Casimir bounds for a Heisenberg magnet on a graph of ten sites and twelve bonds

Site i has spin sᵢ and spin vector Sᵢ (ħ = 1). Enclose the lowest eigenvalue E₀ of
  (a) H = S₁·S₂ + S₁·S₃ + 2S₂·S₄ + 2S₃·S₄ + 2S₄·S₅ + S₄·S₆ + 3S₅·S₇ + 3S₆·S₇ + 2S₆·S₈ + 2S₇·S₉ + 2S₈·S₉ + S₈·S₁₀, with all spins 1/2
  (b) H = S₁·S₂ + S₁·S₃ + S₂·S₄ + S₃·S₄ + S₄·S₅ + S₄·S₆ + S₅·S₇ + S₆·S₇ + S₆·S₈ + S₇·S₉ + S₈·S₉ + S₈·S₁₀, with spin 3/2 on sites 1, 5 and 8; 1/2 on sites 2, 3, 4, 6, 7, 9 and 10
  (c) H = 2S₁·S₂ + 2S₁·S₃ − S₂·S₄ − S₃·S₄ + 2S₄·S₅ − S₄·S₆ + 3S₅·S₇ + 2S₆·S₇ + 2S₆·S₈ + 3S₇·S₉ − S₈·S₉ − S₈·S₁₀, with all spins 1/2

Bounds are rounded outwards (lower ones down, upper ones up). Percentages come from the rounded numbers as printed.

(a) Giving each term its own lowest eigenvalue, E₀ ≥ −33/2. Larger blocks can do better, and the addition of angular momenta solves some of them.

If the spins of two groups of sites add up to p ≥ q, the scalar product of their spin vectors is at least −q(p + 1). Allowing stars (a site with some of its neighbours), write H as the sum of the left sides in
  S₁·(S₂ + S₃) ≥ −(1/2)·2 = −1
  S₄·(S₂ + S₃ + S₅) ≥ −(1/2)·(5/2) = −5/4
  S₄·(S₂ + S₃ + S₅ + S₆) ≥ −(1/2)·3 = −3/2
  S₇·(S₅ + S₆) ≥ −1
  2S₇·(S₅ + S₆ + S₉) ≥ −2·(1/2)·(5/2) = −5/2
  S₈·(S₆ + S₉) ≥ −1
  S₈·(S₆ + S₉ + S₁₀) ≥ −5/4
The shared terms add up: 1 + 1 = 2 for S₂·S₄, S₃·S₄, S₄·S₅, S₆·S₈, S₈·S₉; 1 + 2 = 3 for S₅·S₇, S₆·S₇. So E₀ ≥ −19/2 = −9.5. Allowing bipartite blocks (two groups with every bond between them) gains nothing.

For an upper bound, take the state with
  S₂ + S₃ (spin 1) and S₁ + S₄ (spin 1) coupled to spin 0, with scalar product −2
  S₅ + S₆ + S₉ (spin 3/2) and S₇ + S₈ (spin 1) coupled to spin 1/2 up, with scalar product −5/2 and ⟨S₅ᶻ⟩ = ⟨S₆ᶻ⟩ = ⟨S₉ᶻ⟩ = 5/18, ⟨S₇ᶻ⟩ = ⟨S₈ᶻ⟩ = −1/6
  S₁₀ᶻ = 1/2
In a group of sites at its largest spin p, Sᵢ acts as sᵢ/p times the group's spin, and an inner bond gives sᵢsⱼ. The moments follow from a rule: if spins p and q are coupled to total spin S with Sᶻ = S, the first has the mean z component [S(S+1) + p(p+1) − q(q+1)]/(2S + 2). A bond between separate factors of the state gives ⟨Sᵢᶻ⟩⟨Sⱼᶻ⟩. This gives ⟨H⟩ = −1/2 − 1/2 + 2·(−1/2) + 2·(−1/2) + 3·(−5/12) + 3·(−5/12) + 2·(−5/12) + 2·(−5/12) + 2·(−5/12) + (−1/6)·(1/2) = −97/12 ≤ −8.0833.

Hence −9.5 ≤ E₀ ≤ −8.0833, a gap of 18% of the trial energy's depth below the spectrum's mean (at 0). Numerically (uncertified) E₀ ≈ −8.8593, so the upper bound has 55% of the slack.

(b) Term by term, E₀ ≥ −25/2.

Allowing stars, write H as the sum of the left sides in
  S₁·(S₂ + S₃) ≥ −1·(5/2) = −5/2
  S₄·(S₂ + S₃ + S₅ + S₆) ≥ −(1/2)·4 = −2
  S₇·(S₅ + S₆ + S₉) ≥ −(1/2)·(7/2) = −7/4
  S₈·(S₆ + S₉ + S₁₀) ≥ −(3/2)·(5/2) = −15/4
So E₀ ≥ −10. Allowing bipartite blocks gains nothing.

For an upper bound, take the state with
  S₂ + S₃ (spin 1) and S₁ coupled to spin 1/2 up, with scalar product −5/2 and ⟨S₁ᶻ⟩ = 5/6, ⟨S₂ᶻ⟩ = ⟨S₃ᶻ⟩ = −1/6
  S₅ and S₄ + S₇ (spin 1) coupled to spin 1/2 down, with scalar product −5/2 and ⟨S₄ᶻ⟩ = ⟨S₇ᶻ⟩ = 1/6, ⟨S₅ᶻ⟩ = −5/6
  S₆ + S₉ + S₁₀ (spin 3/2) and S₈ coupled to spin 0, with scalar product −15/4
This gives ⟨H⟩ = −5/4 − 5/4 + (−1/6)·(1/6) + (−1/6)·(1/6) − 5/4 − 5/4 − 5/4 − 5/4 − 5/4 = −317/36 ≤ −8.8055.

Hence −10 ≤ E₀ ≤ −8.8055, a gap of 14% of the trial energy's depth below the spectrum's mean (at 0). Numerically E₀ ≈ −9.4578, so the upper bound has 55% of the slack.

(c) Term by term, E₀ ≥ −53/4.

Allowing stars, write H as the sum of the left sides in
  −S₂·S₄ ≥ −1/4
  −S₃·S₄ ≥ −1/4
  −S₄·S₆ ≥ −1/4
  −S₈·S₉ ≥ −1/4
  −S₈·S₁₀ ≥ −1/4
  S₄·S₅ ≥ −(1/2)·(3/2) = −3/4
  2S₆·S₈ ≥ −2·(1/2)·(3/2) = −3/2
  S₇·S₉ ≥ −3/4
  2S₁·(S₂ + S₃) ≥ −2·(1/2)·2 = −2
  S₅·(S₄ + S₇) ≥ −1
  2S₇·(S₅ + S₆ + S₉) ≥ −2·(1/2)·(5/2) = −5/2
Here 1 + 1 = 2 for S₄·S₅; 1 + 2 = 3 for S₇·S₉, S₅·S₇. So E₀ ≥ −39/4 = −9.75. Allowing bipartite blocks gains nothing.

For an upper bound, take 2a + 2b − c − d, where a = (1,2)(3,10)(4,5)(6,8)(7,9), b = (1,3)(2,10)(4,5)(6,8)(7,9), c = (1,2)(3,10)(4,9)(5,7)(6,8), d = (1,3)(2,9)(4,10)(5,7)(6,8) are products of singlets (↑↓ − ↓↑)/√2. Between two of them, Sᵢ·Sⱼ is −3/4 or 3/4 times the overlap if their bonds link i to j in an odd or even number of steps, and otherwise 0. So
  ⟨a|H|a⟩ = (3/4)(−2 − 2 − 2 − 3) = −27/4
  ⟨a|b⟩ = 1/2, ⟨a|H|b⟩ = (3/8)(−2 − 2 − 2 − 2 − 3) = −33/8
  ⟨a|c⟩ = −1/2, ⟨a|H|c⟩ = (−3/8)(−2 − 2 − 3 − 2 − 3) = 9/2
  ⟨a|d⟩ = −1/8, ⟨a|H|d⟩ = (−3/32)(−2 − 2 − 1 − 1 − 2 − 3 − 2 − 3) = 3/2
  ⟨b|H|b⟩ = (3/4)(−2 − 2 − 2 − 3) = −27/4
  ⟨b|c⟩ = −1/4, ⟨b|H|c⟩ = (−3/16)(−2 − 2 − 2 − 3 − 2 − 3) = 21/8
  ⟨b|d⟩ = −1/4, ⟨b|H|d⟩ = (−3/16)(−2 − 1 − 2 − 3 − 2 − 3) = 39/16
  ⟨c|H|c⟩ = (3/4)(−2 − 3 − 2) = −21/4
  ⟨c|d⟩ = 1/4, ⟨c|H|d⟩ = (3/16)(−2 − 2 − 1 − 1 − 3 − 2) = −33/16
  ⟨d|H|d⟩ = (3/4)(−2 − 3 − 2) = −21/4
and ⟨H⟩ = [4·(−27/4) + 8·(−33/8) − 4·(9/2) − 4·(3/2) + 4·(−27/4) − 4·(21/8) − 4·(39/16) − 21/4 + 2·(−33/16) − 21/4]/[4 + 8·(1/2) − 4·(−1/2) − 4·(−1/8) + 4 − 4·(−1/4) − 4·(−1/4) + 1 + 2·(1/4) + 1] = −1167/152 ≤ −7.6776.

Hence −9.75 ≤ E₀ ≤ −7.6776, a gap of 27% of the trial energy's depth below the spectrum's mean (at 0). Numerically E₀ ≈ −8.0265, so the lower bound has 83% of the slack.